Weighted cluster bounds for the mass-imbalanced Hubbard model on the sawtooth chain at n = 5/3

Spin-½ electrons move on an infinite one-dimensional lattice with sites A and B in each cell. Each cell's bonds, with the far end's cell offset in brackets, are of two types:
  α (base): A–A(1)
  β (teeth): A–B, B–A(1)
Coordination numbers are 4 for A, and 2 for B.

  H = Σ_bonds [−t↑ T↑_ij − t↓ T↓_ij] + Σ_sites U d_i,

with T↑_ij = c†_i↑ c_j↑ + h.c., T↓_ij = c†_i↓ c_j↓ + h.c., n_i = n_i↑ + n_i↓ and d_i = n_i↑ n_i↓. Here t↑ = 1, t↓ = 0.2 and U = 4. There are n = 5/3 electrons per site, or 10/3 per cell, with any magnetization, and e is the ground-state energy per site. How well do clusters of 2 to 8 sites bound e from below?

Bounds are rounded outwards (lower ones down, upper ones up), and levels are rounded down unless marked “about”; a tiny safety margin can shift even round values. Unless stated otherwise, gaps and percentages come from the printed numbers.

Single bonds. Sharing each site's terms equally among its bonds writes H − μ Σ n_i, with μ = 6.8, as a sum of two-site operators h.
  α, 1 per cell (1 = A, 2 = A): h = −T↑_12 − 0.2 T↓_12 + (d_1 + d_2) − 1.7(n_1 + n_2). With N = 0 to 4 electrons the lowest levels are 0, −2.7, −4.2, −5.1 and −4.8.
  β, 2 per cell (1 = A, 2 = B): h = −T↑_12 − 0.2 T↓_12 + d_1 + 2 d_2 − 1.7 n_1 − 3.4 n_2. The levels are 0, −2.55 − 0.05√689 ≥ −3.8625, −6.0145, −6.15 − 0.05√449 ≥ −7.2095 and −7.2.
A cell has ⟨Σ n_i⟩ = 10/3, so e ≥ [−5.1 + 2 × (−7.2095) + 6.8 × 10/3]/2 ≥ 1.5738.

Upper bounds come from trial states. Uncorrelated sites, filled at random so as to minimize just the on-site terms, have energy 8/3. A Hartree–Fock state (local spins up to 0.24, a net spin of 0.17 per site) gives e ≤ 2.11960. Matrix-product states of bond dimension 16, 40 and 100 give e ≤ 2.32990, 2.32950 and 2.32873. A gap is the distance from a lower bound to 2.11960, relative to the energy 8/3 − 2.11960 ≈ 0.54707 gained over the uncorrelated sites.

Anderson's clusters. Averaging a ground state over the lattice's symmetries keeps its energy and gives equivalent terms equal means. So if a cluster operator h has the same total coefficient, for each type of term, as one cell of H − μ Σ n_i, then 2e − (10/3)μ = ⟨h⟩, which is at least the lowest level λ of h over all sectors of particle number and Sᶻ. Each bound has its own best μ, and a cluster's means refer to a mixture of the lowest states of h with the right density. The table gives the lower bound on e when each total is shared equally, and when the shares are optimized. Sites are named by position, so B1 is site B of cell 1.
row | sites | shape | bonds | largest sector | equal weights | optimized | gap | seconds
(a) | A0 B0 A1 | triangle | 1α 2β | 9 | 2.06366 | 2.06366 | 10% | <0.1
(b) | A0 B0 A1 B1 | triangle, one dangling site | 1α 3β | 36 | 1.95851 | 2.06366 | 10% | <0.1
(c) | A0 B0 A1 B1 A2 | two triangles | 2α 4β | 100 | 2.08563 | 2.09763 | 4.0% | 0.1
(d) | A0 B0 A1 B1 A2 B2 | two triangles, one dangling site | 2α 5β | 400 | 2.01778 | 2.09763 | 4.0% | 0.7
(e) | A0 B0 A1 B1 A2 B2 A3 | three triangles | 3α 6β | 1225 | 2.08516 | 2.11239 | 1.3% | 2
(f) | A0 B0 A1 B1 A2 B2 A3 B3 | three triangles, one dangling site | 3α 7β | 4900 | 2.04868 | 2.11239 | 1.3% | 46
With equal weights (b), (d), (e) and (f) each lose to some smaller cluster. Optimized, (c) with 5 sites beats every equal-weight row.

Number the sites as listed, from 1. Row (b) has bonds α 13, β 12 23 34. Its optimized weights, at μ = 5.24, round to
  h = −0.2 T↓_13 − 0.27 T↓_12 − 0.13 T↓_23 − T↑_13 − T↑_12 − T↑_23 + 2 d_1 + 2 d_3 + 1.69 d_2 + 2.31 d_4 − 2.62 n_1 − 2.62 n_3 − 2.93 n_2 − 2.31 n_4.
With 0, 1, 2, … electrons the lowest levels are about 0.00, −4.73, −7.44, −9.75, −11.80, −13.337, −13.340, −13.340, −12.96. The proved minimum gives e ≥ [−13.34001 + 5.24 × 10/3]/2 ≥ 2.06332. A separate certificate, not shown, has less rounded coefficients, and its own minimum over all particle numbers gives 2.06366.

Row (c) has bonds α 13 35, β 12 23 34 45. Its optimized weights, at μ = 5.33, round to
  h = −0.2(T↓_13 + T↓_35)/2 − 0.2(T↓_12 + T↓_45)/2 − 0.2(T↓_23 + T↓_34)/2 − (T↑_13 + T↑_35)/2 − 0.94(T↑_12 + T↑_45)/2 − 1.06(T↑_23 + T↑_34)/2 + 2.78(d_1 + d_5)/2 + 1.22 d_3 + 4(d_2 + d_4)/2 − 3.44(n_1 + n_5)/2 − 1.89 n_3 − 5.33(n_2 + n_4)/2.
The levels are about 0.00, −3.47, −6.33, −8.34, −10.18, −11.62, −12.63, −13.528, −13.572, −13.570, −13.32. The proved minimum gives e ≥ [−13.57167 + 5.33 × 10/3]/2 ≥ 2.09749. A separate certificate with less rounded coefficients gives 2.09763.

Row (e) has bonds α 13 35 57, β 12 23 34 45 56 67. In its certificate, at μ = 5.236, h is the sum over rows of the coefficient times the average of the operators.
operators | equal share | mean at equal shares (uncertified) | optimized coefficient, rounded
T↑_ij on α bonds, total −1:
  T↑_13, T↑_57 | 2/3 | 0.56 | −0.804
  T↑_35 | 1/3 | 0.37 | −0.196
T↓_ij on α bonds, total −0.2:
  T↓_13, T↓_57 | 2/3 | 0.00 | −0.13
  T↓_35 | 1/3 | 0.00 | −0.07
T↑_ij on β bonds, total −2:
  T↑_12, T↑_67 | 1/3 | 0.05 | −0.918
  T↑_23, T↑_56 | 1/3 | 0.37 | −1.082
  T↑_34, T↑_45 | 1/3 | 0.57 | 0
T↓_ij on β bonds, total −0.4:
  T↓_12, T↓_67 | 1/3 | 0.00 | −0.264
  T↓_23, T↓_56 | 1/3 | 0.00 | −0.133
  T↓_34, T↓_45 | 1/3 | 0.00 | −0.003
d_i on A, total 4:
  d_1, d_7 | 1/2 | 0.74 | 1.968
  d_3, d_5 | 1/2 | 0.39 | 2.032
d_i on B, total 4:
  d_2, d_6 | 2/3 | 0.85 | 2.461
  d_4 | 1/3 | 0.62 | 1.539
n_i on A, total −5.236:
  n_1, n_7 | 1/2 | 1.74 | −2.65
  n_3, n_5 | 1/2 | 1.39 | −2.586
n_i on B, total −5.236:
  n_2, n_6 | 2/3 | 1.85 | −3.697
  n_4 | 1/3 | 1.62 | −1.539
The levels are about 0.00, −2.54, −4.99, −6.53, −8.02, −9.50, −10.60, −11.62, −12.47, −13.229, −13.229, −13.229, −13.229, −13.228, −12.94. The proved minimum gives e ≥ [−13.22890 + 5.236 × 10/3]/2 ≥ 2.11221. A separate certificate with less rounded coefficients gives 2.11239. Equal weights let ⟨T↑_34⟩ exceed ⟨T↑_12⟩ by 0.52, and the optimum brings both to about 0.27.

Reweighting (e) gains 0.02723, or 79% of its gap at equal weights. By the unrounded bounds of separate runs, reweighting only T↑_ij gives 86% of that gain, only d_i gives 75%, only n_i gives 75% and only T↓_ij gives under 1%. Reweighting all but T↑_ij gives 75%, all but d_i gives over 99%, all but n_i gives over 99% and all but T↓_ij gives over 99%.

The gap 0.00721 of (e) splits among the terms of H by the difference of their uncertified means:
term | coefficient per site | mean in the bound | in the best trial state | part of the gap
T↑_ij on α bonds | −0.5 | 0.5761 | 0.5285 | 0.0238
T↓_ij on α bonds | −0.1 | 0.0000 | 0.0000 | 0.0000
T↑_ij on β bonds | −1 | 0.2662 | 0.2828 | −0.0166
T↓_ij on β bonds | −0.2 | 0.0000 | 0.0000 | 0.0000
d_i on A | 2 | 0.5150 | 0.5264 | 0.0228
d_i on B | 2 | 0.8183 | 0.8069 | −0.0228

Result: 2.11239 ≤ e ≤ 2.11960, a gap of 1.3%. The lower bound comes from the separate certificate for row (e).